Two unequal rooms joined by one door

The hard box 0 < x < 11, 0 < y < 9 has a thin hard wall at x = 6, open for 0 < y < 4. Bound the lowest levels of the continuum −∇².

Bounds, including those on the lowest level's shift, are rounded outwards (lower ones down, upper ones up). Gaps, percentages and the shift come from the printed numbers.

Without the wall, the first levels are 202π²/9801 = 0.2034 and 445π²/9801 = 0.4481. With the door shut, the first is 13π²/324 = 0.396003. At energy E, the mode sin qy with q = mπ/9 has κ = √(q² − E), and with unit value at the wall and zero at both ends, its slope drops there by D = κ(coth 6κ + coth 5κ).

Weinstein's method lowers the levels by relaxing ψ = 0 on the wall to the single condition ∫gψ dy = 0. Take g = 6 on (4, 4.25) and 1 on (4.25, 9), so that G = ∫g sin qy dy = [6 cos(4q) − 5 cos(17q/4) − cos(9q)]/q. At E = 0.341:

m | κ | D | G | G²/D ≤
1 | 0.46814i | −1.808 | 4.601 | −11.70
2 | 0.3826 | 0.7901 | −2.455 | 7.63
3 | 0.8693 | 1.739 | −0.674 | 0.27
4 | 1.2683 | 2.537 | −0.789 | 0.25
5 | 1.6447 | 3.289 | 1.996 | 1.22
6 | 2.0113 | 4.023 | 0.158 | 0.01
7 | 2.3727 | 4.745 | −0.724 | 0.12
8 | 2.731 | 5.462 | −1.357 | 0.34
9 | 3.087 | 6.174 | 1.103 | 0.20
10 | 3.4415 | 6.883 | 0.933 | 0.13

The later terms add at most 1.47, for a total of at most −0.06. A negative total means that the constraint removes the one level below E, so λ₁ ≥ 0.341. From above, let ψ solve −∇²ψ = Eψ in each room. Across the door it is piecewise linear, with 0 at the ends and 6 at 2 and 5 at 3.5. Its transform is F = [11/3 sin(2q) + 28/3 sin(7q/2) − 10 sin(4q)]/q². At E = 0.357:

m | κ | D | F | F²D ≤
1 | 0.48493i | −2.609 | 10.499 | −287.5
2 | 0.3611 | 0.7519 | 12.701 | 121.3
3 | 0.8600 | 1.720 | 6.5374 | 73.6
4 | 1.262 | 2.524 | −0.774 | 1.6
5 | 1.640 | 3.280 | −3.054 | 30.6
6 | 2.0074 | 4.015 | −0.856 | 3.0
7 | 2.3693 | 4.739 | 1.166 | 6.5
8 | 2.728 | 5.456 | 0.551 | 1.7
9 | 3.0843 | 6.169 | −0.946 | 5.6
10 | 3.439 | 6.878 | −0.877 | 5.3

The later terms add at most 33.8, for a total of at most −4.5. This has the sign of ∫|∇ψ|² − Eψ², so λ₁ ≤ 0.357. With several functions of each kind the sums become matrices, whose negative eigenvalues count the levels. The first row below starts afresh, with a constant g on each piece of wall and a single hat function in each door, and later rows subdivide these, most finely near the wall's tips.

functions g, ψ | λ₁ | λ₂ | λ₃ | λ₄ | λ₁'s gap/shift | time
1, 1 | 0.316 to 0.368 | 0.457 to 0.481 | 0.666 to 0.700 | 0.816 to 0.828 | 121% | 0.1 s
4, 3 | 0.3508 to 0.3553 | 0.4706 to 0.4731 | 0.6876 to 0.6956 | 0.8229 to 0.8251 | 10% | 0.1 s
8, 7 | 0.35249 to 0.35338 | 0.4714 to 0.4720 | 0.6919 to 0.6930 | 0.8236 to 0.8240 | 2.1% | 0.2 s
16, 14 | 0.35285 to 0.35297 | 0.4716 to 0.4717 | 0.6923 to 0.6926 | 0.8237 to 0.8239 | 0.28% | 0.2 s

The shift of λ₁ from the shut room is 0.04303 to 0.04316, and the table divides by the first. That is 22% of what removing the wall would give, with 44% of it open.